How low can the lattice energy of rigid-ion GdNbS₄ be, over all crystal structures?

Ions are modelled as classical hard spheres with central point charges: Gd³⁺ of radius 1 Å, Nb⁵⁺ of radius 0.65 Å and S²⁻ of radius 1.85 Å. Two ions that don't overlap have the energy Z_i Z_j/r, with r in Å, so the unit is e²/(4πε₀ Å), about 14.4 eV. The radii only define a model, which needn't reproduce a real compound. Bound E₀, the infimum of the Ewald energy per formula unit over all periodic arrangements with the composition GdNbS₄, at any density and with any cell.

Bounds are rounded outwards (lower ones down, upper ones up). Gaps come from the printed bounds.

Onsager spreads each charge over its ion's surface. By Newton's theorem no pair energy changes, and the total with the self-energies Z²/(2R) is a nonnegative field energy. So E₀ ≥ −(9/1 + 25/0.65 + 16/1.85)/2 ≈ −(9 + 38.4615 + 8.6486)/2 ≥ −28.1. Shells of like sign may overlap, since that only lowers their repulsion. So the cations' shells can grow by δ if the anions' shrink by δ. The best δ solves 9/(1 + δ)² + 25/(0.65 + δ)² = 16/(1.85 − δ)², and δ = 0.8 gives E₀ ≥ −(9/1.8 + 25/1.45 + 16/1.05)/2 ≈ −(5 + 17.2414 + 15.2381)/2 ≥ −18.74.

The contact distances are Gd–Gd 2, Gd–Nb 1.65, Gd–S 2.85, Nb–Nb 1.3, Nb–S 2.5, S–S 3.7, and the radius ratios are 0.54 and 0.35. Each structure type (or its antitype) below has its free parameters tuned within a range and is shrunk until ions touch. Only the nearest shells are listed.
type | S around Gd | S around Nb | touching, to 0.5% | volume (Å³) | E, at most
zircon (c/a = 1.02) | 4 at 2.85, 4 at 3.54 | 4 at 2.50, 4 at 4.89 | Gd–S, Nb–S, S–S | 201 | −14.01
TlAlF₄ (c/a = 1.71) | 8 at 4.14, 8 at 5.18 | 6 at 2.62, 16 at 5.85 | S–S | 245 | −13.53
The first is I4₁/amd (origin choice 1) with a = 9.252 and c/a = 1.015, Gd at (0, 0, 0), Nb at (0, 0, 1/2), S at (0, 0.2, 0.321).
The zircon type lies 4.73 above the better smearing bound. No shells overlap in it, so all of that is field energy.

More generally, replace each pair energy by a smooth h_ij(r) that is no larger beyond contact. If the matrix of Fourier transforms ĥ_ij(k) is positive semidefinite, the sum of h over all pairs and self-pairs is a sum of squares over k, so E₀ ≥ −[h_GdGd(0) + h_NbNb(0) + 4h_SS(0)]/2. A semidefinite program takes h_ij as a Gaussian-smoothed pair energy plus a polynomial in r² times a Gaussian, and interval arithmetic verifies it. Its dual is the relaxed optimum, a set of neighbour shells (uncertified, and counted only above 0.02 neighbours) that no crystal need have. Gaps are relative to the best lattice energy found.
method | S touching Gd | S touching Nb | h_GdGd(0), h_NbNb(0), h_SS(0) | lower bound | gap | seconds (per Gaussian width)
ionic radii | – | – | 9.000, 38.462, 2.162 | −28.1 | 101% | –
shifted radii | – | – | 5.0000, 17.2414, 3.8095 | −18.74 | 34% | –
degree 3 | 4.42 | 8.14 | 3.849, 12.581, 3.895 | −16.01 | 14% | 0.6
degree 7 | 4.15 | 7.28 | 3.789, 12.358, 3.731 | −15.54 | 11% | 0.8
degree 15 | 4.15 | 7.16 | 3.806, 12.417, 3.691 | −15.50 | 11% | 1.9
degree 23 | 4.15 | 7.16 | 3.806, 12.417, 3.690 | −15.50 | 11% | 2.6
So −15.50 ≤ E₀ ≤ −14.01.

nearest shells | relaxed optimum | zircon type
Gd around Gd | 5.26 at 5.21, 2.41 at 6.33 | 4 at 5.19, 8 at 8.05
Nb around Gd | 3.16 at 4.88, 6.13 at 7.75 | 2 at 4.70, 4 at 5.19
S around Gd | 4.15 at 2.85, 12 at 5.29 | 4 at 2.85, 4 at 3.54
Nb around Nb | 8.89 at 4.54, 3.66 at 5.55 | 4 at 5.19, 8 at 8.05
S around Nb | 7.16 at 2.50, 24.4 at 4.94 | 4 at 2.50, 4 at 4.89
S around S | 12.4 at 3.70, 11.7 at 5.57 | 1 at 3.70, 1 at 3.80
Without the hard cores between like charges, the bound falls to −16.79, and the optimum has S–S pairs at 2.78.